The fourth electron miniband of a CdZnSe/ZnSe superlattice with eight layers in 24 nm

At zero in-plane momentum, an electron's envelope u(z) has H = −(d/dz) p (d/dz) + V, with p = (38.1/m) meV nm² for a relative mass m. These model layers repeat without end:

layer | material | d (nm) | V (meV) | m
1 | ZnSe | 2 | 250 | 0.16
2 | Cd0.3Zn0.7Se | 5 | 0 | 0.14
3 | ZnSe | 2 | 250 | 0.16
4 | Cd0.3Zn0.7Se | 3 | 0 | 0.14
5 | ZnSe | 2 | 250 | 0.16
6 | Cd0.3Zn0.7Se | 5 | 0 | 0.14
7 | ZnSe | 1.5 | 250 | 0.16
8 | Cd0.3Zn0.7Se | 3.5 | 0 | 0.14

Enclose miniband 4 for all Bloch vectors, in meV.

All bounds are rounded outwards (lower ones down, upper ones up). Widths, gaps and percentages come from the printed bounds.

A free (Neumann) cut lets u jump, so it can only lower the levels. A hard (Dirichlet) one forces u = 0, and can only raise them. Neither leaves any dependence on the Bloch vector. Cutting all eight interfaces leaves boxes with levels V + p(jπ/d)², from j = 0 if free and j = 1 if hard. Here p ≈ 238.125, 272.14, 238.125, 272.14, 238.125, 272.14, 238.125, 272.14 and pπ²/d² ≈ 587.5, 107.4, 587.5, 298.4, 587.5, 107.4, 1045, 219.3. Rounded outwards, the free levels start 0, 0, 0, 0, 107 and the hard ones 108, 108, 220, 299, 430.

Cutting through the middles of layers 1, 3, 5 and 7 leaves four wells.

between layers | lowest free levels ≥ | lowest hard levels ≤
1 and 3 | 42.4, 161.9 | 59.5, 237.0
3 and 5 | 74.4, 270.1 | 120.3, 475.9
5 and 7 | 40.0, 158.4 | 62.1, 247.9
7 and 1 | 59.9, 234.3 | 104.1, 414.8

Sorted, these put miniband 4 in [74.4, 120.3] and miniband 5 above 158.4, which proves a gap between them.

Each level is certified by a count. A layer's solution with end values u and w gives ⟨H − E⟩ = a(u² + w²) − 2buw, where q = √(|E − V|/p), a = pq cot qd and b = pq/sin qd (hyperbolic if E < V). Adding these forms gives an exact Schur complement, a cyclic matrix in which neighbouring interfaces couple by −b (the last by +b if u is antiperiodic). So the levels below E number Σ ⌊qd/π⌋, over layers with E > V, plus that matrix's negative pivots (Wittrick–Williams).

By Floquet theory the bottom of miniband 4 is the fourth antiperiodic level. At E = 94.5, with p and q unrounded in the later columns:

layer | E − V | q | qd | a | b
1 | −155.5 | 0.8081 | 1.616 | 208.23943 | 79.59411
2 | 94.5 | 0.5893 | 2.946 | −810.99785 | 826.70128
3 | −155.5 | 0.8081 | 1.616 | 208.23943 | 79.59411
4 | 94.5 | 0.5893 | 1.768 | −32.01177 | 163.53059
5 | −155.5 | 0.8081 | 1.616 | 208.23943 | 79.59411
6 | 94.5 | 0.5893 | 2.946 | −810.99785 | 826.70128
7 | −155.5 | 0.8081 | 1.212 | 229.81352 | 125.64162
8 | 94.5 | 0.5893 | 2.062 | −85.88069 | 181.91479

From the interface before layer 1, the diagonal is 122.35874, −602.75842, −602.75842, 176.22766, 176.22766, −602.75842, −581.18433, 143.93283 and the corner entry 181.91479. These rounded entries have pivots 122, −655, 441, 162, 11.0, −1177, −0.73, 16.3, of the same signs as the exact ones, so the count is 0 + 3 = 3 and the bottom is above 94.5.

The top of miniband 4 is the fourth periodic level. At E = 96.2:

layer | E − V | q | qd | a | b
1 | −153.8 | 0.8037 | 1.607 | 207.3909 | 79.9209
2 | 96.2 | 0.5946 | 2.973 | −949.2082 | 962.9000
3 | −153.8 | 0.8037 | 1.607 | 207.3909 | 79.9209
4 | 96.2 | 0.5946 | 1.784 | −34.9705 | 165.5388
5 | −153.8 | 0.8037 | 1.607 | 207.3909 | 79.9209
6 | 96.2 | 0.5946 | 2.973 | −949.2082 | 962.9000
7 | −153.8 | 0.8037 | 1.205 | 229.1002 | 125.9496
8 | 96.2 | 0.5946 | 2.081 | −90.5338 | 185.4091

From the interface before layer 1, the diagonal is 116.8571, −741.8173, −741.8173, 172.4204, 172.4204, −741.8173, −720.1080, 138.5664 and the corner entry −185.4091. These rounded entries have pivots 117, −796, 422, 157, −1.8, 2817, −1049, −0.66, of the same signs as the exact ones, so the count is 0 + 4 = 4 and the top is below 96.2.

Bisecting on the same count gives the levels for each choice of cut:

cut at | bottom ≥ | top ≤ | excess over the last row's width | time
every interface | 0 | 299 | 1.7×10⁴% | –
every barrier | 74.4 | 120.3 | 2600% | 0.7 s
middle of layer 1 only | 94.41 | 96.37 | 15% | 0.1 s on average
middle of layer 2 only | 82.7 | 181.3 | 5700% | –
middle of layer 3 only | 85.7 | 105.8 | 1082% | –
middle of layer 4 only | 94.4 | 181.7 | 5035% | –
middle of layer 5 only | 84.8 | 105.6 | 1124% | –
middle of layer 6 only | 85.2 | 181.6 | 5571% | –
middle of layer 7 only | 93.99 | 96.55 | 51% | –
middle of layer 8 only | 81.6 | 181.5 | 5776% | –
no cut | 94.50 | 96.20 | – | 0.1 s

The free cut in layer 5 loses about 9.7 at the bottom. Adding γu² just after it and subtracting γu² just before it changes nothing in the uncut crystal, but makes the bound 91.47 at γ = −110, 94.47 at γ = −220 and 84.41 at γ = −430 meV nm. These γ are chosen from the uncut crystal's edge state, as about half, once and twice its p(du/dz)/u ≈ −216 there.

With no cut, the bottom is also at most 94.51 and the top at least 96.19, so the width lies in [1.68, 1.70]. Miniband 3 ends in [81.53, 81.54], so the gap below lies in [12.96, 12.98]. Miniband 5 starts in [181.67, 181.68], so the gap above lies in [85.47, 85.49].